From DQ towards DQG, one inequality at a time: hydrazine (H₂NNH₂) with N1–H1 and N2–H3 at 1.7 Å, (8e, 8o)

The model geometry is C2, with these bond lengths in Å: N1–N2 1.40; N1–H1, N2–H3 1.02; N1–H2, N2–H4 1.01. Angles: H1–N1–N2 114°, H2–N1–N2 110°. Dihedrals: H1–N1–N2–H3 −32°, H2–N1–N2–H3 91°. From there N1–H1 and N2–H3 are set to 1.7 Å, the pieces moving rigidly. H is the Coulomb Hamiltonian of 8 electrons in the 8 natural orbitals of a ¹A CASSCF/cc-pVDZ solution, with 5 inner orbitals (3 a, 2 b) kept full. This finite model is defined by its integrals in double precision, and its lower bounds say nothing about the continuum.

Orbitals (C2 labels; main atomic weights):
1 (b): mixed; N 2p 55%, H2/H4 1s 32%
2 (a): mixed; N 2p 55%, H2/H4 1s 38%
3 (a): mixed; N 2p 61%, H1/H3 1s 36%
4 (b): σ(N1–H1, N2–H3); H1/H3 1s 57%, N 2p 41%
5 (a): σ*(N1–H1, N2–H3); H1/H3 1s 62%, N 2p 31%
6 (b): mixed; N 2p 54%, H1/H3 1s 42%
7 (a): σ*(N1–H2, N2–H4); H2/H4 1s 52%, N 2p 31%
8 (b): σ*(N1–H2, N2–H4); H2/H4 1s 60%, N 2p 20%

The determinant Φ with occupations |22220000⟩ lies at −110.9177 hartree. E is H's lowest singlet eigenvalue, in millihartree (mEh) from there, and −E will be called the correlation energy. Starting from the DQ lower bound, how much does each short violated inequality of type G buy?

Energy bounds are rounded outwards (lower ones down, upper ones up). The gaps and percentages that follow come from the printed numbers.

⟨H⟩ is linear in the one- and two-electron density matrices (the moments), so its minimum under conditions that every state obeys is a lower bound, here certified in interval arithmetic. The minimizing moments are called the optimum. With annihilators a, occupations n = a†a and their total N, ⟨B†B⟩ ≥ 0 for any linear combination B of monomials aa (D), a†a† (Q) or a†a (G). The moments are spin-invariant, and obey the sum rules ⟨X(N − 8)⟩ = ⟨XS_z⟩ = 0 for X = 1 or a†a.

Full CI (900 ¹A functions) gives a state Ψ with the leading weights |22220000⟩ 0.817, |22111100⟩ 0.069, |22202000⟩ 0.047, |22200200⟩ 0.014, |22020200⟩ 0.011, |22022000⟩ 0.010 and occupations 1.980, 1.976, 1.869, 1.788, 0.204, 0.140, 0.021, 0.021. Ψ proves E ≤ −160.45 and is numerically exact, so a lower bound's gap to that is its own slack. DQ gives E ≥ −1045.7, a gap of 552% of the correlation energy, and DQG gives E ≥ −169.47 (5.6%, in 0.5 s). Each step below finds a few monomials that expose a violation in the last optimum, imposes the condition on all their combinations (a small block of its matrix), and minimizes again. Progress is given as a share of the way from DQ to DQG. Moments are uncertified, and those of the DQ optimum include the occupations 1.000, 1.000, 1.000, 1.000, 1.000, 1.000, 1.000, 1.000.

Step 1. The optimum violates G on orbitals 2, 3 [mixed], 5 [σ*(N1–H1, N2–H3)] and 7 [σ*(N1–H2, N2–H4)]. Take B₁ = a†₃↑a₇↑ and B₂ = a†₂↑a₅↑.
rounded mean of | Ψ | DQ
B₁†B₁ = (1−n₃↑)n₇↑ = n₇↑ − n₃↑n₇↑ | 0.001 | −0.016
B₂†B₂ = (1−n₂↑)n₅↑ = n₅↑ − n₂↑n₅↑ | 0.002 | −0.016
B₁†B₂ = a†₇↑a₃↑a†₂↑a₅↑ = −a†₂↑a†₇↑a₅↑a₃↑ | 0.000 | −0.971
The last column's −0.016 for B₁ is already impossible, and the cross term makes it worse. For B = B₁ + B₂, ⟨B†B⟩ = −0.016 − 0.016 − 2×0.971 = −1.974, against 0.003 in Ψ. Then E ≥ −1044.7, up by 1.0, and 0.1% of the way.

Step 2. The optimum violates G on orbitals 1, 2 [mixed] and 7, 8 [σ*(N1–H2, N2–H4)]. Take B₁ = a†₁↑a₈↓ and B₂ = a†₂↑a₇↓.
rounded mean of | Ψ | after step 1
B₁†B₁ = (1−n₁↑)n₈↓ = n₈↓ − n₁↑n₈↓ | 0.004 | 0.069
B₂†B₂ = (1−n₂↑)n₇↓ = n₇↓ − n₂↑n₇↓ | 0.005 | 0.002
B₁†B₂ = a†₈↓a₁↑a†₂↑a₇↓ = −a†₂↑a†₈↓a₇↓a₁↑ | 0.004 | 0.758
In the last column the cross term's size exceeds the Cauchy–Schwarz limit √(0.069×0.002) = 0.012. For B = B₁ − B₂, ⟨B†B⟩ = 0.069 + 0.002 − 2×0.758 = −1.445, against 0.001 in Ψ. Then E ≥ −1043.1, up by 1.6, and 0.3% of the way.

Step 3. The optimum violates G on orbitals 2, 3, 6 [mixed]. Take B₁ = a†₂↑a₆↓ and B₂ = a†₃↑a₆↓.
rounded mean of | Ψ | after step 2
B₁†B₁ = (1−n₂↑)n₆↓ = n₆↓ − n₂↑n₆↓ | 0.002 | 0.054
B₂†B₂ = (1−n₃↑)n₆↓ = n₆↓ − n₃↑n₆↓ | 0.039 | −0.175
B₁†B₂ = −n₆↓a†₃↑a₂↑ | 0.001 | 0.530
The last column's −0.175 for B₂ is already impossible, and the cross term makes it worse. For B = B₁ − B₂, ⟨B†B⟩ = 0.054 − 0.175 − 2×0.530 = −1.181, against 0.039 in Ψ. Then E ≥ −1041.6, up by 1.5, and 0.5% of the way.

Step 4. The optimum violates G on orbitals 3 [mixed] and 5 [σ*(N1–H1, N2–H3)]. Take B₁ = a†₅↑a₃↓ and B₂ = a†₃↑a₅↓.
rounded mean of | Ψ | after step 3
B₁†B₁ = n₃↓(1−n₅↑) = n₃↓ − n₃↓n₅↑ | 0.863 | 0.070
B₂†B₂ = (1−n₃↑)n₅↓ = n₅↓ − n₃↑n₅↓ | 0.030 | 0.070
B₁†B₂ = a†₃↓a₅↑a†₃↑a₅↓ = −a†₃↑a†₃↓a₅↓a₅↑ | 0.103 | 0.500
In the last column the cross term's size exceeds the Cauchy–Schwarz limit √(0.070×0.070) = 0.070. For B = B₁ − B₂, ⟨B†B⟩ = 0.070 + 0.070 − 2×0.500 = −0.860, against 0.687 in Ψ. Then E ≥ −1040.8, up by 0.8, and 0.6% of the way.

Step 5. The optimum violates G on orbitals 5 [σ*(N1–H1, N2–H3)], 6 [mixed] and 8 [σ*(N1–H2, N2–H4)]. Take B₁ = a†₅↑a₈↑ and B₂ = a†₅↑a₆↑.
rounded mean of | Ψ | after step 4
B₁†B₁ = (1−n₅↑)n₈↑ = n₈↑ − n₅↑n₈↑ | 0.009 | 0.076
B₂†B₂ = (1−n₅↑)n₆↑ = n₆↑ − n₅↑n₆↑ | 0.063 | −0.122
B₁†B₂ = (1 − n₅↑)a†₈↑a₆↑ | 0.000 | −0.514
The last column's −0.122 for B₂ is already impossible, and the cross term makes it worse. For B = B₁ + B₂, ⟨B†B⟩ = 0.076 − 0.122 − 2×0.514 = −1.074, against 0.072 in Ψ. Then E ≥ −1039.9, up by 0.9, and 0.7% of the way.

Step 6. The optimum violates G on orbitals 1 [mixed] and 8 [σ*(N1–H2, N2–H4)]. Take B₁ = a†₈↓a₁↓ and B₂ = a†₁↑a₈↑.
rounded mean of | Ψ | after step 5
B₁†B₁ = n₁↓(1−n₈↓) = n₁↓ − n₁↓n₈↓ | 0.985 | −0.200
B₂†B₂ = (1−n₁↑)n₈↑ = n₈↑ − n₁↑n₈↑ | 0.005 | −0.200
B₁†B₂ = a†₁↓a₈↓a†₁↑a₈↑ = a†₁↑a†₁↓a₈↓a₈↑ | −0.044 | −0.505
The last column's −0.200 for B₁ is already impossible, and the cross term makes it worse. For B = B₁ + B₂, ⟨B†B⟩ = −0.200 − 0.200 − 2×0.505 = −1.410, against 0.902 in Ψ. Then E ≥ −1039.6, up by 0.3, and 0.7% of the way.

Step 7. The optimum violates G on orbitals 3 [mixed], 4 [σ(N1–H1, N2–H3)], 5 [σ*(N1–H1, N2–H3)] and 6 [mixed]. Take B₁ = a†₄↓a₆↓ and B₂ = a†₃↑a₅↑.
rounded mean of | Ψ | after step 6
B₁†B₁ = (1−n₄↓)n₆↓ = n₆↓ − n₄↓n₆↓ | 0.044 | −0.044
B₂†B₂ = (1−n₃↑)n₅↑ = n₅↑ − n₃↑n₅↑ | 0.040 | −0.126
B₁†B₂ = a†₆↓a₄↓a†₃↑a₅↑ = −a†₃↑a†₆↓a₅↑a₄↓ | 0.007 | −0.473
The last column's −0.126 for B₂ is already impossible, and the cross term makes it worse. For B = B₁ + B₂, ⟨B†B⟩ = −0.044 − 0.126 − 2×0.473 = −1.116, against 0.098 in Ψ. Then E ≥ −1034.9, up by 4.7, and 1.2% of the way.

Step 8. The optimum violates G on orbitals 1, 2, 3 [mixed] and 4 [σ(N1–H1, N2–H3)]. Take B₁ = a†₁↑a₂↑ and B₂ = a†₃↓a₄↓.
rounded mean of | Ψ | after step 7
B₁†B₁ = (1−n₁↑)n₂↑ = n₂↑ − n₁↑n₂↑ | 0.010 | 0.047
B₂†B₂ = (1−n₃↓)n₄↓ = n₄↓ − n₃↓n₄↓ | 0.058 | 0.014
B₁†B₂ = a†₂↑a₁↑a†₃↓a₄↓ = a†₂↑a†₃↓a₄↓a₁↑ | 0.001 | −0.388
In the last column the cross term's size exceeds the Cauchy–Schwarz limit √(0.047×0.014) = 0.026. For B = B₁ + B₂, ⟨B†B⟩ = 0.047 + 0.014 − 2×0.388 = −0.715, against 0.070 in Ψ. Then E ≥ −1033.3, up by 1.6, and 1.4% of the way.

Step 9. The optimum violates G on orbitals 3 [mixed], 4 [σ(N1–H1, N2–H3)] and 7, 8 [σ*(N1–H2, N2–H4)]. Take B₁ = a†₈↓a₇↓ and B₂ = a†₃↑a₄↑.
rounded mean of | Ψ | after step 8
B₁†B₁ = n₇↓(1−n₈↓) = n₇↓ − n₇↓n₈↓ | 0.011 | 0.107
B₂†B₂ = (1−n₃↑)n₄↑ = n₄↑ − n₃↑n₄↑ | 0.058 | 0.031
B₁†B₂ = a†₇↓a₈↓a†₃↑a₄↑ = a†₃↑a†₇↓a₈↓a₄↑ | 0.000 | −0.449
In the last column the cross term's size exceeds the Cauchy–Schwarz limit √(0.107×0.031) = 0.058. For B = B₁ + B₂, ⟨B†B⟩ = 0.107 + 0.031 − 2×0.449 = −0.760, against 0.069 in Ψ. Then E ≥ −1030.0, up by 3.3, and 1.8% of the way.

Step 10. The optimum violates G on orbitals 1, 2 [mixed], 5 [σ*(N1–H1, N2–H3)] and 6 [mixed]. Take B₁ = a†₁↑a₂↑ and B₂ = a†₆↓a₅↓.
rounded mean of | Ψ | after step 9
B₁†B₁ = (1−n₁↑)n₂↑ = n₂↑ − n₁↑n₂↑ | 0.010 | 0.123
B₂†B₂ = n₅↓(1−n₆↓) = n₅↓ − n₅↓n₆↓ | 0.095 | 0.088
B₁†B₂ = a†₂↑a₁↑a†₆↓a₅↓ = a†₂↑a†₆↓a₅↓a₁↑ | −0.001 | −0.391
In the last column the cross term's size exceeds the Cauchy–Schwarz limit √(0.123×0.088) = 0.104. For B = B₁ + B₂, ⟨B†B⟩ = 0.123 + 0.088 − 2×0.391 = −0.571, against 0.103 in Ψ. Then E ≥ −1027.9, up by 2.1, and 2.0% of the way.

Some later steps, taken in the same way:
step | type | the block's lowest eigenvalue | E ≥ | of the way | gap over −E
15 | G | −0.48 | −968.7 | 8.8% | 504%
20 | G | −0.22 | −935.6 | 13% | 483%
30 | G | −0.31 | −798.8 | 28% | 398%
40 | G | −0.29 | −723.7 | 37% | 351%

At step 10, withdrawing the block of step 1, 2, 3, 4, 5, 6, 7, 8, 9 or 10 would cost 0.8, 3.6, under 0.1, 2.3, 2.0, 2.6, 7.3, 3.5, 2.3 or 2.1 mEh. After step 40, the whole matrix still has an eigenvalue of −2.8 in G.